Ground-state bootstrap of an anharmonic well in a magnetic field

A spinless particle of unit mass and charge moves in ℝ², with ħ = 1, in a uniform field B = 3 across the plane. H = ½(p − A)² + V, with A = ½B(−y, x) and
  V = −0.5(x² + y²) + (x² + y²)² − 2x².
Bound the ground energy E₀ on both sides.

Bounds, including those on V and trial energies, are rounded outwards (lower ones down, upper ones up). Widths, growth factors and percentages come from the printed numbers, and keep two significant digits.

Expanded,
  H = 0.5p_x² + 0.5p_y² − 1.5xp_y + 1.5yp_x + x⁴ + 2x²y² + y⁴ − 1.375x² + 0.625y².
Means are averaged over the symmetries (x, y) → (−x, −y); y → −y with complex conjugation. The equations of motion are
  i[H, x] = p_x + 1.5y
  i[H, y] = p_y − 1.5x
  i[H, p_x] = 1.5p_y − 4x³ − 4xy² + 2.75x
  i[H, p_y] = −1.5p_x − 4x²y − 4y³ − 1.25y
and stationarity gives
  O = xy: ⟨xp_y⟩ + ⟨yp_x⟩ − 1.5⟨x²⟩ + 1.5⟨y²⟩ = 0
  O = xp_x: ⟨p_x²⟩ + 1.5⟨xp_y⟩ + 1.5⟨yp_x⟩ − 4⟨x⁴⟩ − 4⟨x²y²⟩ + 2.75⟨x²⟩ = 0
  O = yp_y: ⟨p_y²⟩ − 1.5⟨xp_y⟩ − 1.5⟨yp_x⟩ − 4⟨x²y²⟩ − 4⟨y⁴⟩ − 1.25⟨y²⟩ = 0
No operator lowers the ground energy, so ⟨O†[H, O]⟩ ≥ 0:
  O = x − iy: −⟨xp_y⟩ + ⟨yp_x⟩ + 1.5⟨x²⟩ + 1.5⟨y²⟩ + 1 ≥ 0
  O = p_x + ip_y: −1.5⟨p_x²⟩ − 1.5⟨p_y²⟩ + 4⟨x³p_y⟩ − 4⟨x²yp_x⟩ + 4⟨xy²p_y⟩ − 4⟨y³p_x⟩ − 2.75⟨xp_y⟩ − 1.25⟨yp_x⟩ + 8⟨x²⟩ + 8⟨y²⟩ − 0.75 ≥ 0
  O = p_x − ip_y: 1.5⟨p_x²⟩ + 1.5⟨p_y²⟩ − 4⟨x³p_y⟩ + 4⟨x²yp_x⟩ − 4⟨xy²p_y⟩ + 4⟨y³p_x⟩ + 2.75⟨xp_y⟩ + 1.25⟨yp_x⟩ + 8⟨x²⟩ + 8⟨y²⟩ − 0.75 ≥ 0
  O = p_x − ix: −⟨p_x²⟩ + 1.5⟨xp_y⟩ − 1.5⟨yp_x⟩ − 4⟨x⁴⟩ − 4⟨x²y²⟩ + 8.75⟨x²⟩ + 2⟨y²⟩ − 0.875 ≥ 0
  O = p_y − iy: −⟨p_y²⟩ + 1.5⟨xp_y⟩ − 1.5⟨yp_x⟩ − 4⟨x²y²⟩ − 4⟨y⁴⟩ + 2⟨x²⟩ + 4.75⟨y²⟩ + 1.125 ≥ 0
Products of x and p are Weyl-ordered.

The lowest Landau level and V ≥ −1.563, which a sum of squares proves, give E₀ ≥ −0.063. With mixed moments, H equals 0.2 + Σ v†Gv, where the positive pivots of G's Gaussian elimination show that it is a sum of squares:
  v = (x² + y², 1), G = [1, −1.27; −1.27, 1.676], pivots ≈ 1.0, 0.063
    v†Gv = x⁴ + 2x²y² + y⁴ − 2.54x² − 2.54y² + 1.676
  v = (p_y, ip_x, iy, x), G = [0.5, −0.395, −1.2, −0.75; −0.395, 0.5, 0.75, 0.676; −1.2, 0.75, 3.165, 1.72; −0.75, 0.676, 1.72, 1.165], pivots ≈ 0.50, 0.19, 0.076, 0.0021
    v†Gv = 0.5p_x² + 0.5p_y² − 1.5xp_y + 1.5yp_x + 1.165x² + 3.165y² − 1.876
So E₀ ≥ 0.2.

By themselves, squares O†O with O above weight 2 add nothing, since their leading terms can't cancel. They count in the rows that impose both ⟨O†O⟩ ≥ 0 and ⟨O†[H, O]⟩ ≥ 0. The weights are 1 for x and y and 2 for each momentum. The table has the least and greatest ⟨H⟩ that the constraints allow, for all O up to a weight, from exactly checked semidefinite duals. The width between them is relative to E₀ − min V ≈ 2.64.

constraints | free moments | lower | upper | width | seconds
squares only | 9 | 0.27 | none | — | 0.02
both, weight 2 | 7 | 0.27 | 1.50 | 0.47 | 0.04
both, weight 3 | 15 | 1.026 | 1.25 | 0.085 | 0.06
both, weight 4 | 24 | 1.07857 | 1.100 | 0.0081 | 0.2
both, weight 5 | 39 | 1.07899563 | 1.079052 | 2.1×10⁻⁵ | 0.7
both, weight 6 | 55 | 1.07899607 | 1.07899609 | 7.6×10⁻⁹ | 3

A trial state with 46 oscillator states a mode gives E₀ ≤ 1.07899608. With constraints left out at weight 4, each bound's distance from the opposite end of the best interval, [1.07899607, 1.07899608], grows by the factor in brackets:

restriction | lower | upper
momenta appear in no product | 0.90 (×420) | 1.48 (×19)
no product of two momenta | 1.0751 (×9.1) | 1.141 (×3.0)
no O above weight 2 mixes variables | 1.052 (×63) | 1.163 (×4.0)
⟨O†[H, O]⟩ ≥ 0 only to weight 3, stationarity kept | 1.026 (×120) | 1.25 (×8.1)
⟨O†O⟩ only to weight 3 | 1.0713 (×18) | 1.144 (×3.1)

With ⟨H⟩ at most the trial state's energy, the constraints bound other means, beside uncertified values.

mean of | certified at weight 4 | an optimum with squares only
L = xp_y − yp_x | [0.392, 0.404] | 1.11
x² + y² | [0.7716, 0.7771] | 1.27
x² − y² | [0.4275, 0.4329] | 0.97
(x² + y²)² | [1.033, 1.045] | 1.61

The trial states (x + iy)ᵐ exp(−(x² + y²)/4v) have energies
  m = 0: 0.25/v − 0.75v + 8v² ≤ 1.307 at v = 0.27
  m = 1: 0.5/v − 1.5 − 1.5v + 24v² ≤ 1.599 at v = 0.23
At B = 0, weight 4 and a trial state put the ground energy in [0.40204, 0.40245], so the diamagnetic shift is in [0.676546, 0.676957]. Keeping the zero-field state adds B²⟨x² + y²⟩/8 ≈ 0.953, which is 41% above the shift's upper bound. In other fields, at weight 4:

B | E₀ | ⟨xp_y − yp_x⟩
1.5 | [0.592, 0.610] | [0.117, 0.148]
4.5 | [1.678, 1.719] | [0.91, 1.36]
6 | [2.276, 2.369] | [1.55, 2.28]